Solvable potentials from below for a quartic single well

(a) A particle on the line has H = −d²/dx² + V with V = 2x⁴ − x³ + 2x (ħ²/2m = 1). E₀ < E₁ < … are its levels. Bound the first levels from below, each by its own solvable potential, and enclose the spacing E₁ − E₀.
(b) As in (a), with V = 2x⁴ − 2x³ + 2x.

Bounds are rounded outwards (lower ones down, upper ones up). Percentages and bounds on E₁ − E₀ come from the rounded numbers as printed.

(a) By the min–max principle, V ≥ V₀ + C everywhere puts each level at least C above the matching level of V₀. The best V₀ can differ for each n.

Level n = 0. The harmonic potential V₀ = 9x²/4 + 27x/20 has levels eₙ = (3/2)(2n + 1) − 81/400. Since
  V − V₀ + 3/4 = 2x⁴ − x³ − 9x²/4 + 13x/20 + 3/4 = 2(x² − x/4 − 3/5)² + (1/40)(x + 1)² + 1/200 ≥ 0
min–max gives E₀ ≥ 519/400 − 3/4 = 219/400.

Level n = 1. The harmonic potential V₀ = 4x² + x has levels eₙ = 2(2n + 1) − 1/16. Since
  V − V₀ + 9/4 = 2x⁴ − x³ − 4x² + x + 9/4 = 2(x² − x/4 − 21/20)² + (3/40)(x − 1/3)² + 11/300 ≥ 0
min–max gives E₁ ≥ 95/16 − 9/4 = 59/16.

Level n = 2. With the same comparison to V₀ = 4x² + x, min–max gives E₂ ≥ 159/16 − 9/4 = 123/16.

Upper bounds. The eigenvalues of H on any two-dimensional subspace, its Ritz values, lie above E₀ and E₁ in turn. Take φ = e^(−9x²/8) and the orthogonal χ = xφ. Matrix elements are taken as (g, Hh) = ∫(g′h′ + Vgh). Averaging over the normalized φ², x is Gaussian with mean 0 and variance 2/9, so ⟨x⟩ = 0, ⟨x²⟩ = 2/9, ⟨x³⟩ = 0, ⟨x⁴⟩ = 4/27, ⟨x⁵⟩ = 0 and ⟨x⁶⟩ = 40/243. Then
  (φ, Hφ) = ⟨2x⁴ − x³ + 81x²/16 + 2x⟩ = 8/27 + 9/8 = 307/216
  (φ, Hχ) = ⟨2x⁵ − x⁴ + 81x³/16 + 2x² − 9x/4⟩ = −4/27 + 4/9 = 8/27
  (χ, Hχ) = ⟨2x⁶ − x⁵ + 81x⁴/16 + 2x³ − 9x²/2 + 1⟩ = 80/243 + 3/4 − 1 + 1 = 1049/972
  ‖χ‖² = ⟨x²⟩ = 2/9
The Ritz values solve (E − 307/216)(E − 1049/216) = 32/81, so E₀ ≤ 113/36 − √((371/216)² + 32/81) < 1.31 and E₁ ≤ 113/36 + √((371/216)² + 32/81) < 4.97.

So 0.54 ≤ E₀ ≤ 1.31 and 3.68 ≤ E₁ ≤ 4.97, which gives 2.37 ≤ E₁ − E₀ ≤ 4.43. Numerically (not certified) the levels are 1.204, 4.859 and 9.407, so the lower bounds 0.54, 3.68 and 7.68 miss by 18%, 32% and 47% of the first spacing.

(b) Level n = 0. The harmonic potential V₀ = 16x²/9 + 16x/27 has levels eₙ = (4/3)(2n + 1) − 4/81. Since
  V − V₀ + 5/6 = 2x⁴ − 2x³ − 16x²/9 + 38x/27 + 5/6 = 2(x² − x/2 − 3/5)² + (11/90)(x + 28/33)² + 1129/44550 ≥ 0
min–max gives E₀ ≥ 104/81 − 5/6 = 73/162.

Level n = 1. The harmonic potential V₀ = 81x²/25 has levels eₙ = (9/5)(2n + 1). Since
  V − V₀ + 2 = 2x⁴ − 2x³ − 81x²/25 + 2x + 2 = 2(x² − x/2 − 1)² + 13x²/50 ≥ 0
min–max gives E₁ ≥ 27/5 − 2 = 17/5.

Level n = 2. The harmonic potential V₀ = 121x²/36 has levels eₙ = (11/6)(2n + 1). Since
  V − V₀ + 2 = 2x⁴ − 2x³ − 121x²/36 + 2x + 2 = 2(x² − x/2 − 1)² + 5x²/36 ≥ 0
min–max gives E₂ ≥ 55/6 − 2 = 43/6.

Upper bounds. Take φ = e^(−(x − 1/8)²) and the orthogonal χ = (x − 1/8)φ. Averaging over the normalized φ², x is Gaussian with mean 1/8 and variance 1/4, so ⟨x⟩ = 1/8, ⟨x²⟩ = 17/64, ⟨x³⟩ = 49/512, ⟨x⁴⟩ = 865/4096, ⟨x⁵⟩ = 4001/32768 and ⟨x⁶⟩ = 73201/262144. Then
  (φ, Hφ) = ⟨2x⁴ − 2x³ + 4x² + x + 1/16⟩ = 865/2048 − 49/256 + 17/16 + 1/8 + 1/16 = 3033/2048
  (φ, Hχ) = ⟨2x⁵ − 9x⁴/4 + 17x³/4 + x²/2 − 33x/16 + 31/128⟩ = 4001/16384 − 7785/16384 + 833/2048 + 17/128 − 33/128 + 31/128 = 75/256
  (χ, Hχ) = ⟨2x⁶ − 5x⁵/2 + 145x⁴/32 − x³/32 − 33x²/8 + x + 961/1024⟩ = 73201/131072 − 20005/65536 + 125425/131072 − 49/16384 − 561/512 + 1/8 + 961/1024 = 9625/8192
  ‖χ‖² = ⟨x² − x/4 + 1/64⟩ = 17/64 − 1/32 + 1/64 = 1/4
The Ritz values solve (E − 3033/2048)(E − 9625/2048) = 5625/16384, so E₀ ≤ 6329/2048 − √((103/64)² + 5625/16384) < 1.38 and E₁ ≤ 6329/2048 + √((103/64)² + 5625/16384) < 4.81.

So 0.45 ≤ E₀ ≤ 1.38 and 3.40 ≤ E₁ ≤ 4.81, which gives 2.02 ≤ E₁ − E₀ ≤ 4.36. Numerically (not certified) the levels are 1.288, 4.698 and 9.079, so the lower bounds 0.45, 3.40 and 7.16 miss by 25%, 38% and 56% of the first spacing.